A spin glass with local fields on the triangular lattice, repeating every 16 sites

The infinite triangular lattice consists of the integer points (x, y), with metric R² = x² + xy + y². Spins σ = ±1 have H = −Σ J σσ′ − Σ η σ, with bonds on the pairs at R² = 1. The couplings have periods (4,0) and (0,4). Counting x from 0 along each row, the rows y = 0 to 3 of a cell are abcd, efgh, ijkl, mnop. Two letters name a bond, which may cross into the next cell. Unless listed, J = 1 and η = 0.

Sample 1: J = −1 on bn, fi, gh, gk, ij, kl, lp, no; η = −1 on k; η = 1 on h; η = −2 on d; η = 2 on p.
Sample 2: J = −1 on ad, ae, am, cg, dh; η = −2 on b; η = 2 on h, l.
Sample 3: J = −1 on ae, bf, bn, cf, dh, kn, ko, lo; η = −1 on e; η = 1 on f, h, p; η = −2 on a, k.
Sample 4: J = −1 on ad, cd, el, ko; η = −1 on g; η = 1 on f, i, j; η = −2 on d, h; η = 2 on p.

Bound each sample's ground-state energy per cell, E₀, over all configurations of the infinite lattice.

Per cell, E = −S + 2W, where S is the sum of the strengths |J| and |η|, and W is that sum over the broken (positive) terms. A loop with a negative product of J, or a path [a…b] with a negative product of J and its two end fields, must break one of these terms. If such loops and paths are weighted so that those through each term add to at most its strength, their total weight is at most W. Those tried here repeat no letter, paths have at most 6 terms, and loops must close in the infinite lattice.

Sample 1 has S = 54. Its shortest candidates have 3 terms ([dh], [dp], [hk], abn, dgh, efi, gjk, hkl, ijm, ilp, klo, kno, lop), and the best weights give W ≥ 9. Breaking ab, dh, dp, ef, gj, hk, ij, ko, lp in every cell would pay for these, but gives aebn no break. Allowing up to 4, 5 terms (43, 111 candidates) gives 21/2, 11.
The certificate puts weight 1 on dgh, efi, gjk, ijm, ilp, klo, [dp], [hk], abon, [dmp], aebnm. So E₀ ≥ −54 + 2·11 = −32.
Setting σ = +1 on the whole cell breaks bn, fi, gh, gk, ij, kl, lp, no, d, k (a single letter is a field), so W = 11 and E₀ = −32. The shortest loops and paths proved 82% of W. A ground state can break terms with spare strength only at zero density, and here these are ad, ah, bc, bf, cd, cf, cg, co, cp, eh, el, fg, fj, hl, jn, kn, op.

Sample 2 has S = 54. Its shortest candidates have 3 terms (abe, aeh, amn, cdg, cfg, dgh), and the best weights give W ≥ 4. Breaking ae, am, cf, dg in every cell would pay for these, but gives admn no break. Allowing up to 4, 5 terms (22, 71 candidates) gives 13/2, 7.
The certificate puts weight 1 on aeh, cfg, dgh, abnm, [bol], [bel], admjn. So E₀ ≥ −54 + 2·7 = −40.
Setting σ = +1 on the whole cell breaks ad, ae, am, cg, dh, b, so W = 7 and E₀ = −40. The shortest loops and paths proved 57% of W.

Sample 3 has S = 56. Its shortest candidates have 3 terms ([ae], [ah], [ef], [eh], [hk], abe, abn, adh, aeh, bef, bno, cfg, dgh, jkn, lop), and the best weights give W ≥ 8. Breaking ae, bn, cf, dh, ef, jk, lo, h in every cell would pay for these, but gives beif no break. Allowing up to 4 terms (47 candidates) gives 11.
The certificate puts weight 1 on aeh, bef, cfg, dgh, lop, [hk], abnm, jkon, [ank], [adp], [eif]. So E₀ ≥ −56 + 2·11 = −34.
Setting σ = −1 on the whole cell breaks ae, bf, bn, cf, dh, kn, ko, lo, f, h, p, so W = 11 and E₀ = −34. The shortest loops and paths proved 73% of W. Strength is spare on bc, bo, cd, co, cp, dm, el, fj, gj, gk, hl, ij, il, im, ip, jm, kl, mp.

Sample 4 has S = 58. Its shortest candidates have 3 terms ([dp], [fg], [gj], adh, adm, cdg, cdp, ehl, eil, klo, kno), and the best weights give W ≥ 6. Breaking ad, cd, dp, el, ko, g in every cell would pay for these, but gives [dmi] no break. Allowing up to 4 terms (51 candidates) gives 9.
The certificate puts weight 1 on adh, cdg, eil, klo, [dp], [fg], [dmi], [hlp], [hkj]. So E₀ ≥ −58 + 2·9 = −40.
Setting σ = +1 on the whole cell breaks ad, cd, el, ko, d, g, h, so W = 9 and E₀ = −40. The shortest loops and paths proved 67% of W.

All this took 2 s.